Ground state of 13 particles with the Yukawa repulsion exp(−r)/r on a prolate spheroid

13 identical classical particles lie on the spheroid ρ² + (z/3)² = 1 (ρ is the distance from the z axis). Each of the 78 pairs adds v = exp(−r)/r, with r the straight-line distance. Enclose the lowest energy E₀ over all configurations.

Bounds are rounded outwards (lower ones down, upper ones up). Gaps come from the printed bounds.

The tangent in r² at r = 4.42 gives v ≥ 0.010101 − 0.00037768r² (rounded outwards). All points lie in a ball of squared radius 9, so Σ_pairs r² ≤ 1521, and E₀ ≥ 0.21. A regular 13-gon at ρ = 1 has the distances 0.479, 0.929, 1.326, 1.646, 1.87, 1.985. Unrounded, they give v = 1.295, 0.4247, 0.2002, 0.1172, 0.08241, 0.06917, so E₀ ≤ 28.5.

The best of 600 numerical descents (point group Cs), with its particles grouped by place on the meridian, and with distances and energies from the unrounded positions:
particles | ρ | z | azimuths φ (°) | nearest r | Σv within
1 | 0.008 | 3 | 267 | 1.275 | 0
2 | 0.754 | 1.972 | 0 175 | 1.275 | 0.147
2 | 0.92 to 0.94 | 1.06 to 1.16 | 87 267 | 1.47 to 1.49 | 0.084
2 | 0.999 | 0.148 | 175 359 | 1.557 | 0.068
2 | 0.98 to 0.99 | −0.62 to −0.47 | 87 267 | 1.5 to 1.54 | 0.071
2 | 0.836 | −1.644 | 201 334 | 1.377 | 0.141
1 | 0.714 | −2.099 | 87 | 1.203 | 0
1 | 0.1 | −2.985 | 267 | 1.203 | 0
Pairs between rows add 4.850. The total, verified and rounded up, gives E₀ ≤ 5.361.

Let K(x, x′) = Σ_m K_m(s, s′) cos m(φ − φ′), s being the place on the meridian. If each K_m is a positive semidefinite form in a few functions of s, then Σ_ij K, with i = j included, is a sum of squares. Subtracting it and sharing the one-body terms among the pairs gives E₀ ≥ 78 min [v − 2K(x, x′) + W(x) + W(x′)] with W = −K(x, x)/12. With functions adapted to the trial configuration above, a semidefinite program picks K at sampled positions, and the minimum is then bounded rigorously on small cells that cover all positions. Its dual, the relaxed optimum, is a pair distribution that no configuration need have. The table gives its (uncertified) particle count and mean z in zones cut midway between the rows above, omitting zones with under 0.01 and merging neighbours whose means nearly coincide. Gaps are relative to 13a|v′(a)| = 5.64, with a = 1.38 the median nearest distance.
functions for m = 0, 1, … | relaxed optimum | lower bound | gap | seconds
5 2 | 1.42 at 2.9, 2.28 at 2.02, 0.54 at 0.91, 4.42 at −0.01, 0.66 at −0.73, 0.63 at −1.62, 1.61 at −2.14, 1.44 at −2.92 | 4.00 | 24% | 5.4
7 4 1 | 1.43 at 2.93, 0.96 at 1.88, 3.09 at 1.13, 1.39 at 0.13, 2.24 at −0.71, 2.15 at −1.5, 0.3 at −2.09, 1.44 at −2.93 | 4.893 | 8.3% | 7.2
9 6 4 2 | 1.12 at 2.98, 2.37 at 1.8, 1.28 at 1.09, 2.61 at 0.14, 1.64 at −0.64, 2.33 at −1.67, 0.53 at −2.04, 1.12 at −2.98 | 5.270 | 1.6% | 7.9
12 10 8 6 3 | 1 at 3, 2.38 at 1.91, 1.59 at 0.91, 1.86 at 0.29, 2.53 at −0.65, 2.64 at −1.85, 1 at −3 | 5.319 | 0.74% | 10
13 12 12 11 9 6 4 1 | 0.99 at 3, 2.33 at 1.91, 1.86 at 0.91, 1.76 at 0.21, 2.36 at −0.66, 0.83 at −1.56, 1.87 at −1.95, 1 at −3 | 5.326 | 0.62% | 17

Of the best kernel's gap of 0.035 (with shares from unrounded values), 35% is the trial's Σ_ij K, led by m = 1 (13%), m = 4 (8%), m = 3 (5%) and m = 2 (5%). Passing from sampled positions to whole cells loses 18%, and the rest is pairs above the minimum.

The number n of particles with |z| < 3 cos(5π/16) ≈ 1.667 is 8 in the trial and 6.56 in the best kernel's relaxed optimum. Adding up the table's zones by their means would give 6.81, but the cut runs through a zone. Once n is fixed, pairs with two, one or no particles there can have separate minima. For n = 8 a new kernel gives 28 × 0.06853 + 40 × 0.068312 + 10 × 0.06776 ≥ 5.328. One more kernel is made for n = 0 to 7 together and one for n = 9 to 13 together (51 s in all), and each n takes the best bound from any kernel, the earlier ones included:
n | E, at least
0 to 7 | 5.327
8 | 5.328
9 | 5.335
10 | 5.350
11 to 13 | 5.364
Bounds above 5.361 rule out all but n = 0 to 10 for a ground state. In all, 5.327 ≤ E₀ ≤ 5.361, a gap of 0.60% against the tangent's 91%.